Two-photon Rabi model: can a converged truncation be trusted?

A doublet (σz = ±1, σ₊ = σ₋† = |↑⟩⟨↓|) couples to an untruncated oscillator a. In units of a's quantum,
H = a†a + 4σz + 0.45(a² + a†²)(σ₊ + σ₋).
Among the states that H connects to |1,↓⟩ (one quantum), the lowest level seems to settle when a few are kept. Is that plateau the sector's ground energy?

Bounds are rounded outwards (lower ones down, upper ones up). Gaps and percentages come from the printed numbers, and the percentage for the plateau is rounded up.

a²σ₊ annihilates |1,↓⟩, and a†²σ₊ and a†²σ₋ alternately generate |1,↓⟩, |3,↑⟩, |5,↓⟩, |7,↑⟩, |9,↓⟩, …. In this chain d(n) = ⟨n|H|n⟩ and β(n) = ⟨n−1|H|n⟩², counting sites from 0.
|4j+1,↓⟩: d(2j) = (4j+1) − 4 = 4j − 3, β(2j) = 0.2025(4j+1)(4j).
|4j+3,↑⟩: d(2j+1) = (4j+3) + 4 = 4j + 7, β(2j+1) = 0.2025(4j+3)(4j+2).
Thus d = −3, 7, 1, 11, 5, 15, 9, 19, … and β = 0, 1.215, 4.05, 8.505, 14.58, 22.275, 31.59, 42.525, ….

Cut after sites 1, 2, 3, 4, 6 and 8, the chain gives the upper bounds −3.1200585, −3.1327467, −3.1351654, −3.1355949, −3.1357074 and −3.1357131.

Further along, a flat wave of alternating sign has about this energy:
n | (d(n) + d(n+1))/2 | β(n+1) | β(n+2) | mean d minus both √β
2 | 6 | 8.505 | 14.58 | −0.735
4 | 10 | 22.275 | 31.59 | −0.340
10 | 22 | 102.465 | 121.5 | 0.855
20 | 42 | 365.715 | 400.95 | 2.85
40 | 82 | 1378.215 | 1445.85 | 6.85
100 | 202 | 8303.715 | 8468.55 | 18.9
200 | 402 | 32806.215 | 33133.05 | 38.9
400 | 802 | 130411.215 | 131062.05 | 78.9

For any weight q > 0, a link can lower the energy by at most qψ(n)² + (β/q)ψ(n−1)², by a completed square. So H ≥ diag R, with R(n) = d(n) − q(n) − β(n+1)/q(n+1) and q(0) = 0. The weights q(2j) = 0.45(4j+1) and q(2j+1) = 0.5(4j+3) give, for n ≥ 1,
R(2j) = 4j − 3 − 0.45(4j+1) − 0.405(4j+2) = 0.58j − 4.26,
R(2j+1) = 4j + 7 − 0.5(4j+3) − 0.45(4j+4) = 0.2j + 3.7.
So the lowest energy is E ≥ R(0) = −3.81.

Now keep up to 10 sites exact. Beyond site 9, R(n) ≥ R(10) = −1.36 ≥ x = −3.13573, so there the pivots of H − x, eliminated inwards by p(n) = d(n) − x − β(n+1)/p(n+1), are at least q(n). From q(10) = 9.45, rounding down:
p(9): 26.13573 − 85.05/9.45 → 17.13573
p(8): 16.13573 − 69.255/17.13573 → 12.09417
p(7): 22.13573 − 55.08/12.09417 → 17.58146
p(6): 12.13573 − 42.525/17.58146 → 9.71698
p(5): 18.13573 − 31.59/9.71698 → 14.88471
p(4): 8.13573 − 22.275/14.88471 → 6.63922
p(3): 14.13573 − 14.58/6.63922 → 11.93968
p(2): 4.13573 − 8.505/11.93968 → 3.42339
p(1): 10.13573 − 4.05/3.42339 → 8.95269
p(0): 0.13573 − 1.215/8.95269 → 0.00001
All are positive, so E ≥ −3.13573. Each row below is a separate certificate, whose pivots keep more digits than the worked ones. With S = d(0) − E ≈ 0.136:
last site kept | lower (pivots) | upper (chain cut there) | gap/S | time
1 | −3.68 (tail) | −3.12 | 4.1 | 4 ms
2 | −3.156 | −3.132 | 0.18 | 4 ms
4 | −3.13621 | −3.13559 | 0.0046 | 4 ms
5 | −3.135741 | −3.135687 | 4.0e-4 | 5 ms
7 | −3.1357153 | −3.1357120 | 2.4e-5 | 4 ms
9 | −3.13571366 | −3.13571344 | 1.6e-6 | 4 ms
(tail): set by the least R further out.

So the plateau is the lowest level, to within 0.0005% of S. The last trial state peaks on site 0, |1,↓⟩, with ⟨a†a⟩ ≈ 1.05 and ⟨σz⟩ ≈ −0.970 (uncertified). The first bound is short by 496% of S.